The scattering length of the Woods–Saxon potential of radius 4 in the s wave, bounded by its Born series

In the continuum in three dimensions, H = −∇² + g v(r) (ħ = 1, mass ½), with v(r) = 1/(1 + e^(r − 4)). At zero energy and ℓ = 0 the radial function R approaches 1 − a/r. How tightly do N Born terms confine a at g = −0.109 and g = 1.5, and what changes with ℓ = 1?

Bounds are rounded outwards (lower ones down, upper ones up), as is the limit on the eigenvalues x, but coefficients in formulas go to the nearest. Percentages, except shares of μ, come from the printed numbers.

In the Born series a = m₀g − m₁g² + m₂g³ − …, each order inserts v and the zero-energy Green function 1/max(r, s) once more. Piecewise Taylor polynomials enclose these nested integrals in 0.6 s:

m₀ = ∫ r² v dr ≈ 34.52935
m₁ ≈ 240.8441, m₂ ≈ 1752.785, m₃ ≈ 12812.40, m₄ ≈ 93707.42, m₅ ≈ 685408.9, m₆ ≈ 5013372

These are moments of a positive measure μ on the eigenvalues x of the Birman–Schwinger kernel K = √v (−∇²)⁻¹ √v, and a = ∫ g dμ/(1 + gx). Here Tr K ≈ 9.6267 and Tr K² ≈ 54.762, which exceeds each x², so 0 < x < 1/0.135. For g > −0.135, Jensen's inequality for dμ shows that 34.5294g/(1 + 6.97505g) is below a for repulsion and above it for attraction. For x dμ it gives a ≤ 34.5294g − 240.844g²/(1 + 7.27767g). For (1 − 0.135x)dμ, whose mean is (m₁ − 0.135m₂)/(m₀ − 0.135m₁) ≈ 2.09294, it gives a ≥ 2.80911g/(1 + 2.09294g) + 31.7202g/(1 + 200g/27). With m₀m₂ − m₁² ≈ 2516.7, m₀m₃ − m₁m₂ ≈ 20256 and m₁m₃ − m₂² ≈ 13537, the two-point Gauss rule sharpens the first formula to (34.5294g + 37.0767g²)/(1 + 8.04883g + 5.37883g²). Decimals are shown rounded, while these formulas, the Born sums and the bounds use unrounded ones. The tables use such rules for N moments, fixing nodes at the ends of the range as needed (Radau, Lobatto), and gaps are relative to a as found by direct integration.

At g = −0.109 the sector has no bound state, since 0.109 < 0.135:
N | Born sum | lower | upper | gap
1 | −3.764 | −19.6 | −3.7 | 89%
2 | −6.625 | −18.63 | −15.7 | 16%
3 | −8.895 | −18.35 | −17.60 | 4.2%
4 | −10.70 | −18.10 | −17.8107 | 1.6%
5 | −12.15 | −17.834 | −17.81548 | 0.10%
6 | −13.29 | −17.81628 | −17.8156449 | 0.0036%
Direct integration (uncertified) gives −17.8156469, so the four-term sum misses by 40% and the Gauss rule by 0.028%.

At g = 1.5 the series diverges, its radius being below m₀/m₁ ≈ 0.1434:
N | Born sum | lower | upper | gap
1 | 51.79 | 4.27 | 51.8 | 871%
2 | −490.1 | 4.51 | 7.06 | 47%
3 | 5426 | 4.94 | 6.32 | 25%
4 | −59440 | 5.370 | 6.11 | 14%
5 | 652200 | 5.381 | 5.483 | 1.9%
6 | −7155000 | 5.4519 | 5.479 | 0.50%
7 | 7.850×10⁷ | 5.4522 | 5.45519 | 0.055%
Direct integration (uncertified) gives 5.45470, so the upper bound has 89% of the slack at N = 4.

With ℓ = 1, R approaches r − a/r²:
m₀ = ∫ r⁴ v dr/3 ≈ 269.3909
m₁ ≈ 319.3050, m₂ ≈ 494.2100, m₃ ≈ 805.9420
Now Tr K ≈ 3.2089 and Tr K² ≈ 3.1592, so 0 < x < 1/0.56. For g > −0.56, 122.911g/(1 + 0.469722g) + 146.480g/(1 + 25g/14) ≤ a ≤ 269.391g − 319.305g²/(1 + 1.54777g). At g = −0.109 that is −33.9454 ≤ a ≤ −33.9271, around the integrated −33.93608, a gap of 0.054% instead of 4.2%. The Gauss rule (269.391g + 193.123g²)/(1 + 1.90217g + 0.420073g²) gives a ≤ −33.93590. Numerically, the largest x is 1/0.6014 instead of 1/0.1367, and its share of μ 65% instead of 95%.